The Neumann gap of a polyomino of 22 squares

· · A B · · · ·
· · · C · · · ·
D E F G · H I ·
J K L M N O P Q
· · R · · S T ·
· · U · · V · ·

With ∂ψ/∂n = 0 on the boundary of these 22 unit squares, the continuum −∇² has λ₁ = 0. Bound λ₂. How good are the upper bounds from its area and moments?

Bounds are rounded outwards (lower ones down, upper ones up). Widths and ratios come from the printed bounds.

Let m be the mean of ψ on a square. Over adjacent pairs, Σ(m − m′)² ≤ ∫|∇ψ|², and the variance within the squares is at most ∫|∇ψ|²/π². Adding the variances between and within them gives 1/λ₂ ≤ 1/a + 1/π², where a is the gap of the squares' graph Laplacian.

Dropping DJ, EK, FL, IP and ST leaves a tree. Join every pair of squares by its path. By Cauchy–Schwarz, 22/a is at most the largest total length of the paths through one link.

link | smaller side | sizes | each side's summed distances to it | total length
MN | HINOPQSTV | 9, 13 | 19, 30 | 9×13 + 13×19 + 9×30 = 634
NO | HIOPQSTV | 8, 14 | 11, 43 | 8×14 + 14×11 + 8×43 = 610
GM | ABCDEFG | 7, 15 | 12, 39 | 7×15 + 15×12 + 7×39 = 558
LM | JKLRU | 5, 17 | 6, 47 | 5×17 + 17×6 + 5×47 = 422
CG | ABC | 3, 19 | 3, 60 | 3×19 + 19×3 + 3×60 = 294
FG | DEF | 3, 19 | 3, 60 | 3×19 + 19×3 + 3×60 = 294
OP | PQT | 3, 19 | 2, 63 | 3×19 + 19×2 + 3×63 = 284
BC | AB | 2, 20 | 1, 79 | 2×20 + 20×1 + 2×79 = 218
EF | DE | 2, 20 | 1, 79 | 2×20 + 20×1 + 2×79 = 218
KL | JK | 2, 20 | 1, 67 | 2×20 + 20×1 + 2×67 = 194
LR | RU | 2, 20 | 1, 67 | 2×20 + 20×1 + 2×67 = 194
HO | HI | 2, 20 | 1, 65 | 2×20 + 20×1 + 2×65 = 190
OS | SV | 2, 20 | 1, 65 | 2×20 + 20×1 + 2×65 = 190
AB | A | 1, 21 | 0, 99 | 21 + 99 = 120
DE | D | 1, 21 | 0, 99 | 21 + 99 = 120
JK | J | 1, 21 | 0, 87 | 21 + 87 = 108
RU | U | 1, 21 | 0, 87 | 21 + 87 = 108
HI | I | 1, 21 | 0, 85 | 21 + 85 = 106
SV | V | 1, 21 | 0, 85 | 21 + 85 = 106
PQ | Q | 1, 21 | 0, 83 | 21 + 83 = 104
PT | T | 1, 21 | 0, 83 | 21 + 83 = 104

So a ≥ 11/317 and λ₂ ≥ 0.0345. The full Laplacian has the diagonal (1, 2, 2, 2, 3, 3, 3, 2, 2, 2, 3, 4, 3, 2, 4, 4, 1, 2, 3, 2, 1, 1). With 0.067 taken off it, the pivots are 0.933, 0.861, 0.772, 1.93, 2.42, 2.52, 1.24, 1.93, 1.42, 1.28, 1.19, 1.92, 0.837, 0.738, 1.87, 2.23, 0.485, −2.33, 2.66, 0.846, 0.823, 0.0010. Only R's is negative, so a > 0.067 and λ₂ ≥ 0.0665. From above, try a bilinear ψ with these corner values:

  ·   · −17 −17 −16   ·   ·   ·   ·
  ·   · −17 −16 −15   ·   ·   ·   ·
−17 −16 −14 −12 −12  20  21  22   ·
−17 −16 −14 −10  −2  15  21  23  24
−17 −16 −14 −10   1  15  21  23  24
  ·   · −14 −14   ·  22  22  23   ·
  ·   · −15 −15   ·  23  23   ·   ·

Summed from A to V, ∫|∇ψ|² = (4 + 12 + 76 + 6 + 24 + 64 + 376 + 136 + 16 + 6 + 24 + 96 + 564 + 1464 + 216 + 24 + 6 + 64 + 186 + 16 + 6 + 6)/6 = 1696/3, ∫ψ² = (10102 + 9222 + 6844 + 9804 + 8112 + 5656 + 3088 + 13402 + 17038 + 9804 + 8112 + 5232 + 1272 + 2622 + 11772 + 17436 + 19884 + 6112 + 14484 + 17830 + 7572 + 18228)/36 = 55907/9 and ∫ψ = 3/4. Without its mean, ψ gives λ₂ ≤ 0.0911. On triangles of diameter h, Crouzeix–Raviart elements with Liu's correction, and conforming linear ones, give these lower and upper bounds:

h | edges | lower | upper | width/upper | time
1 | 150 | 0.0722 | 0.0924 | 22% | 10 ms
1/2 | 564 | 0.0776 | 0.0858 | 9.6% | 20 ms
1/4 | 2184 | 0.0799 | 0.0832 | 4.0% | 50 ms
1/8 | 8592 | 0.0808 | 0.0822 | 1.7% | 0.4 s (also bounding λ₃ to λ₆)

From the picture's lower left corner, the centroid is (42/11, 31/11), the variances of x and y are 1495/363 and 637/363, and their covariance is −269/484. So 4x − y, less its mean, gives λ₂ ≤ 0.236, which is 2.9 times the table's 0.0822. The disc of equal area (Szegő–Weinberger) gives 1.8412²π/22 ≤ 0.485, or 5.9 times.